Beyond T2 with three-electron density matrices: plumbane (PbH₄), (8e, 8o)

The model geometry is Td, with these bond lengths in Å: each Pb–H 1.76. H is the Coulomb Hamiltonian of 8 electrons in the 8 natural orbitals of a ¹A₁ CASSCF/def2-SVP (core potential on Pb) solution, with 9 inner orbitals (4 a₁, 1 a₂, 2 b₁, 2 b₂) kept full. This finite model is defined by its integrals in double precision, and its lower bounds say nothing about the continuum.

Orbitals (C2v labels; main atomic weights):
1 (a₁): σ(Pb–H); Pb 6s 61%, H 1s 37%
2 (a₁): σ(Pb–H); H 1s 58%, Pb 6p 40%
3 (b₁): σ(Pb–H1, Pb–H2); H1/H2 1s 58%, Pb 6p 40%
4 (b₂): σ(Pb–H3, Pb–H4); H3/H4 1s 58%, Pb 6p 40%
5 (a₁): σ*(Pb–H); H 1s 59%, Pb 6s 38%
6 (a₁): σ*(Pb–H); Pb 6p 55%, H 1s 40%
7 (b₁): σ*(Pb–H1, Pb–H2); Pb 6p 55%, H1/H2 1s 40%
8 (b₂): σ*(Pb–H3, Pb–H4); Pb 6p 55%, H3/H4 1s 40%

The determinant Φ with occupations |22220000⟩ lies at −194.0643 hartree. E is H's lowest singlet eigenvalue, in millihartree (mEh) from there, and −E will be called the correlation energy. How much of the gap that the two-electron conditions leave do the four three-electron conditions close, and which of them matter?

Energy bounds are rounded outwards (lower ones down, upper ones up). The gaps and percentages that follow come from the printed numbers, except the last sentence's shares, which are rounded to add up to 100%.

⟨H⟩ is linear in the one- and two-electron density matrices (the moments), so its minimum under conditions that every state obeys is a lower bound, here certified in interval arithmetic. The minimizing moments are called the optimum. With annihilators a, occupations n = a†a and their total N, ⟨B†B⟩ ≥ 0 for any linear combination B of monomials aa (D), a†a† (Q) or a†a (G). For aaa (T1) or a†aa (T2), the three-electron terms cancel in ⟨B†B + BB†⟩ ≥ 0. The moments are spin-invariant, and obey the sum rules ⟨X(N − 8)⟩ = ⟨XS_z⟩ = 0 for X = 1 or a†a.

Full CI (492 ¹A₁ functions) gives a state Ψ with the leading weights |22220000⟩ 0.937, |21121010⟩ 0.0064, |21211001⟩ 0.0064, |22202000⟩ 0.0038, |22022000⟩ 0.0038, |20222000⟩ 0.0038. Ψ proves E ≤ −68.1376 and is numerically exact, so a lower bound's gap to that is its own slack. With two-electron moments alone:
conditions | E ≥ | gap | gap over −E | seconds
DQG | −76.72 | 8.5824 | 13% | 0.1
DQG+T1 | −69.830 | 1.6924 | 2.5% | 0.2
DQG+T1+T2 | −68.2053 | 0.0677 | 0.099% | 1.6

T1 and T2 each ask only that a sum of two squares be positive. With three-electron moments as further unknowns, each square can be held positive alone: ⟨B†B⟩ ≥ 0 for B of type aaa (D3) and a†a†a† (Q3), which add up to T1, and a†aa (E3) and a†a†a (F3), which add up to T2. The sum rules, now also with X = a†a†aa, tie the 56 electron triples to the 28 pairs. The unknowns grow from 352 to 4,488, and the new conditions are matrices of these sizes, by spatial symmetry.
operators | a₁ | a₂ | b₁ | b₂
D3, Q3, spin 1/2 | 52 | 32 | 42 | 42
D3, Q3, spin 3/2 | 12 | 16 | 14 | 14
E3, F3, spin 1/2 | 160 | 96 | 128 | 128
E3, F3, spin 3/2 | 64 | 48 | 56 | 56

Each line below adds some of them to DQG+T1+T2. An eigenvalue is the least value of a condition's mean square over B with coefficients of norm 1, and the last column has those below −10⁻⁵ of the conditions left out, at the optimum found. That optimum is uncertified. Its three-electron moments do not enter ⟨H⟩ and need not be unique, so one violated inequality can sometimes be mended at no cost, even where the whole condition cannot.
added | E ≥ | gap over −E | share of the DQG+T1+T2 gap closed | seconds | eigenvalues
D3 and Q3 | −68.2043 | 0.098% | 1.5% | 88 | E3 −0.00086, F3 −0.00079
E3 | −68.1746 | 0.054% | 45% | 86 | Q3 −0.00030, F3 −0.00043
F3 | −68.1716 | 0.050% | 50% | 77 | D3 −0.00020, E3 −0.00033
E3 and F3 | −68.1457 | 0.012% | 88% | 65 | –
all four | −68.1453 | 0.011% | 89% | 62 | –

With D3 and Q3, the optimum violates E3, for example on orbitals 1, 2 [σ(Pb–H)], 3 [σ(Pb–H1, Pb–H2)], 4 [σ(Pb–H3, Pb–H4)], 7 [σ*(Pb–H1, Pb–H2)] and 8 [σ*(Pb–H3, Pb–H4)]. Take B₁ = a†₃↓a₈↓a₂↑, B₂ = a†₄↓a₇↓a₂↑ and B₃ = a†₁↑a₈↑a₇↑.
rounded mean of | Ψ | optimum
B₁†B₁ = n₂↑(1−n₃↓)n₈↓ = n₂↑n₈↓ − n₂↑n₃↓n₈↓ | 0.000249 | 0.000248
B₂†B₂ = n₂↑(1−n₄↓)n₇↓ | 0.000249 | 0.000248
B₃†B₃ = (1−n₁↑)n₇↑n₈↑ | 0.000041 | 0.000080
B₁†B₂ = −n₂↑a†₄↓a†₈↓a₇↓a₃↓ | −0.000020 | −0.000017
B₁†B₃ = a†₂↑a†₈↓a₃↓a†₁↑a₈↑a₇↑ = −a†₁↑a†₂↑a†₈↓a₈↑a₇↑a₃↓ | 0.000002 | −0.000136
B₂†B₃ = a†₂↑a†₇↓a₄↓a†₁↑a₈↑a₇↑ = −a†₁↑a†₂↑a†₇↓a₈↑a₇↑a₄↓ | −0.000002 | 0.000136
For B = B₁ − B₂ + 2B₃, the last column gives ⟨B†B⟩ = 0.000248 + 0.000248 + 4×0.000080 + 2×0.000017 − 4×0.000136 − 4×0.000136 = −0.000238, against 0.000718 in Ψ. T2 lets this pass, because the optimum's ⟨BB†⟩ is about 3.9, which makes up for it. Imposing this 3×3 block alone gains next to nothing.

With E3, the optimum violates F3, for example on orbitals 1, 2 [σ(Pb–H)], 3 [σ(Pb–H1, Pb–H2)] and 4 [σ(Pb–H3, Pb–H4)]. Take B₁ = a†₁↑a†₂↑a₁↓, B₂ = a†₁↑a†₄↑a₄↓ and B₃ = a†₁↑a†₃↑a₃↓.
rounded mean of | Ψ | optimum
B₁†B₁ = (1−n₁↑)n₁↓(1−n₂↑) = n₁↓ − n₁↑n₁↓ − n₁↓n₂↑ + n₁↑n₁↓n₂↑ | 0.000091 | 0.000091
B₂†B₂ = (1−n₁↑)(1−n₄↑)n₄↓ | 0.000047 | 0.000043
B₃†B₃ = (1−n₁↑)(1−n₃↑)n₃↓ | 0.000047 | 0.000043
B₁†B₂ = (1−n₁↑)a†₁↓a†₄↑a₄↓a₂↑ | 0.000025 | −0.000051
B₁†B₃ = (1−n₁↑)a†₁↓a†₃↑a₃↓a₂↑ | −0.000025 | 0.000051
B₂†B₃ = (1−n₁↑)a†₃↑a†₄↓a₄↑a₃↓ | 0.000006 | 0.000042
For B = B₁ + B₂ − B₃, the last column gives ⟨B†B⟩ = 0.000091 + 0.000043 + 0.000043 − 2×0.000051 − 2×0.000051 − 2×0.000042 = −0.000111, against 0.000273 in Ψ. T2 lets this pass, because the optimum's ⟨BB†⟩ is about 0.026, which makes up for it. Imposing this 3×3 block alone gains next to nothing.

With F3, the optimum violates E3, for example on orbitals 3 [σ(Pb–H1, Pb–H2)], 5, 6 [σ*(Pb–H)] and 7 [σ*(Pb–H1, Pb–H2)]. Take B₁ = a†₇↓a₇↑a₃↑, B₂ = a†₇↓a₆↑a₅↑, B₃ = a†₆↓a₇↑a₅↑ and B₄ = a†₅↓a₇↑a₅↑.
rounded mean of | Ψ | optimum
B₁†B₁ = n₃↑n₇↑(1−n₇↓) = n₃↑n₇↑ − n₃↑n₇↑n₇↓ | 0.003623 | 0.003622
B₂†B₂ = n₅↑n₆↑(1−n₇↓) | 0.000231 | 0.000202
B₃†B₃ = n₅↑(1−n₆↓)n₇↑ | 0.000231 | 0.000202
B₄†B₄ = n₅↑(1−n₅↓)n₇↑ | 0.000141 | 0.000142
B₁†B₂ = (1−n₇↓)a†₃↑a†₇↑a₆↑a₅↑ | −0.000029 | −0.000007
B₁†B₃ = −n₇↑a†₃↑a†₆↓a₇↓a₅↑ | −0.000155 | −0.000150
B₁†B₄ = −n₇↑a†₃↑a†₅↓a₇↓a₅↑ | −0.000203 | −0.000216
B₂†B₃ = −n₅↑a†₆↑a†₆↓a₇↓a₇↑ | −0.000104 | −0.000086
B₂†B₄ = n₅↑a†₅↓a†₆↑a₇↓a₇↑ | −0.000056 | −0.000088
B₃†B₄ = −n₅↑n₇↑a†₅↓a₆↓ | −0.000056 | −0.000088
For B = B₁ + 6B₂ + 6B₃ + 8B₄, the last column gives ⟨B†B⟩ = 0.003622 + 36×0.000202 + 36×0.000202 + 64×0.000142 − 12×0.000007 − 12×0.000150 − 16×0.000216 − 72×0.000086 − 96×0.000088 − 96×0.000088 = −0.001174, against 0.005583 in Ψ. T2 lets this pass, because the optimum's ⟨BB†⟩ is about 0.21, which makes up for it. Imposing this 4×4 block alone gains next to nothing.

The optima can be compared with Ψ. In this selection, n with no arrow counts both spins, and S is an orbital's spin.
rounded mean of | Ψ | all four | DQG+T1+T2 | DQG
n₁ | 1.986 | 1.986 | 1.986 | 1.973
n₂, n₃, n₄ | 1.962 | 1.962 | 1.962 | 1.962
n₅ | 0.054 | 0.054 | 0.054 | 0.052
n₆, n₇, n₈ | 0.025 | 0.025 | 0.025 | 0.030
a†₇↑a†₇↓a₃↓a₃↑ | −0.062 | −0.062 | −0.062 | −0.070
a†₅↑a†₅↓a₂↓a₂↑ | −0.061 | −0.061 | −0.061 | −0.072
a†₆↑a†₆↓a₂↓a₂↑ | −0.035 | −0.035 | −0.035 | −0.036
S₂·S₃ | −0.008 | −0.008 | −0.008 | −0.007
S₅·S₆ | −0.007 | −0.007 | −0.007 | −0.006

So −68.1453 ≤ E ≤ −68.1376. The three-electron conditions divide the gap by about 0.0677/0.0077 = 8.8, for 39 times the run time. What is left is the sum of the certificate's squares in Ψ. In the one found, before rounding, E3 holds 54%, F3 holds 39%, D3 holds 5% and the others 2%.